Ising tetrahedron of four spins with a mode that reaches three spins

With Pauli matrices X, Y, Z, and no cut-off on the quanta, whose energy is the unit,
H = h + a†a + gV(a + a†), g = 0.8,
h = 0.5(X₁ + X₂ + X₃ + X₄) + 0.5(Z₁Z₂ + Z₁Z₃ + Z₁Z₄ + Z₂Z₃ + Z₂Z₄ + Z₃Z₄),
V = Z₂ + Z₃ + Z₄.
Enclose the lowest energy E.

Bounds are rounded outwards (lower ones down, upper ones up). Gaps come from the printed numbers.

h has the lowest level −2.372. With |A|² = A†A, dropping |a + gV|² leaves h − 0.64V² ≥ −6.046, where
V² = 3 + 2(Z₂Z₃ + Z₂Z₄ + Z₃Z₄).
The bound ignores the commutators
C = [h, V] = −i(Y₂ + Y₃ + Y₄),
D = [V, C] = −2(X₂ + X₃ + X₄),
C†C = 3 + 2(Y₂Y₃ + Y₂Y₄ + Y₃Y₄).

Eigenstates have ⟨[H, Va]⟩ = ⟨(C − V)a − gV²⟩ = 0. Adding cg times this and its adjoint turns the square into |a + g(1 − c)V − gcC|², and leaves h − g²[(1 + c²)V² − c(1 − c)D + c²C†C]. Its lowest level, a lower bound on E for any c, is at least −6.028 at c = 0.02, −6.022 at 0.03, −6.015 at 0.05, −6.033 at 0.1 and −6.097 at 0.15 (near the best of eleven values tried, 10 ms in all). For c = 0.05 the operator is
h − 0.6416V² + 0.0304D − 0.0016C†C = −1.9296 + 0.5X₁ + 0.4392(X₂ + X₃ + X₄) + 0.5(Z₁Z₂ + Z₁Z₃ + Z₁Z₄) − 0.0032(Y₂Y₃ + Y₂Y₄ + Y₃Y₄) − 0.7832(Z₂Z₃ + Z₂Z₄ + Z₃Z₄).

The adiabatic bound works with the coordinate q = (a + a†)/2 instead. The zero-point energy of an oscillator of frequency κ gives a†a ≥ (1 − κ²)q² − (1 − κ)/2, and what is left can be minimized at each q. The lowest level of h + 1.6qV is concave in q, so it lies above its chords, and its slope is at most 4.8 in size. At q = 0, ±0.4, …, ±2.8 it is at least −2.373, −2.958, −4.359, −6.101, −7.943, −9.821, −11.714, −13.616. With κ = 0.05 the worst piece is −0.356 − 4.7325q + 0.9975q² − 0.475, at q ≈ 2.372, so E ≥ −6.445. A finer and wider grid gives −6.444 at κ = 0.05, and a coherent state at q = 2.4 gives E ≤ −5.953.

Ritz gives −2.953 with 1 quantum, −3.635 with 2, −4.756 with 4, −5.722 with 8 and −5.96050 with 16. From below, E ≥ x if every 16×16 pivot Fₙ = h + n − x − (n + 1)g²VFₙ₊₁⁻¹V is positive, where a completed square shows Fₙ ≥ n/2 for large n. With that and Ritz at 41 quanta, E is in [−5.9611595, −5.9611593] (80 ms). Relative to the shift from h's level (≈ 3.59) the gaps are 2.4% (square), 1.5% (commutator) and 13% (adiabatic).

uncertified means | h | V² | D | C†C
lowest level at c = 0 | −0.57 | 8.56 | 1.70 | 2.39
at c = 0.05 | −0.49 | 8.67 | 1.47 | 2.47
Ritz state, with ⟨a†a⟩ ≈ 5.6 | −0.34 | 8.84 | 0.96 | 3.01

As g varies, with the lower bounds on the left:
g | square | commutator (c) | adiabatic (κ) | E | coherent state
0.2 | −2.452 | −2.427 (0.25) | −2.448 (0.85) | [−2.408, −2.407] | −2.372
0.4 | −2.766 | −2.667 (0.2) | −2.721 (0.4) | [−2.567, −2.566] | −2.374
0.6 | −3.803 | −3.721 (0.1) | −4.032 (0.1) | [−3.587, −3.586] | −3.551
0.8 | −6.046 | −6.015 (0.05) | −6.444 (0.05) | [−5.962, −5.961] | −5.953
1.2 | −13.116 | −13.107 (0.02) | −13.588 (0) | [−13.089, −13.088] | −13.078
1.6 | −23.161 | −23.156 (0.01) | −23.647 (0) | [−23.147, −23.146] | −23.144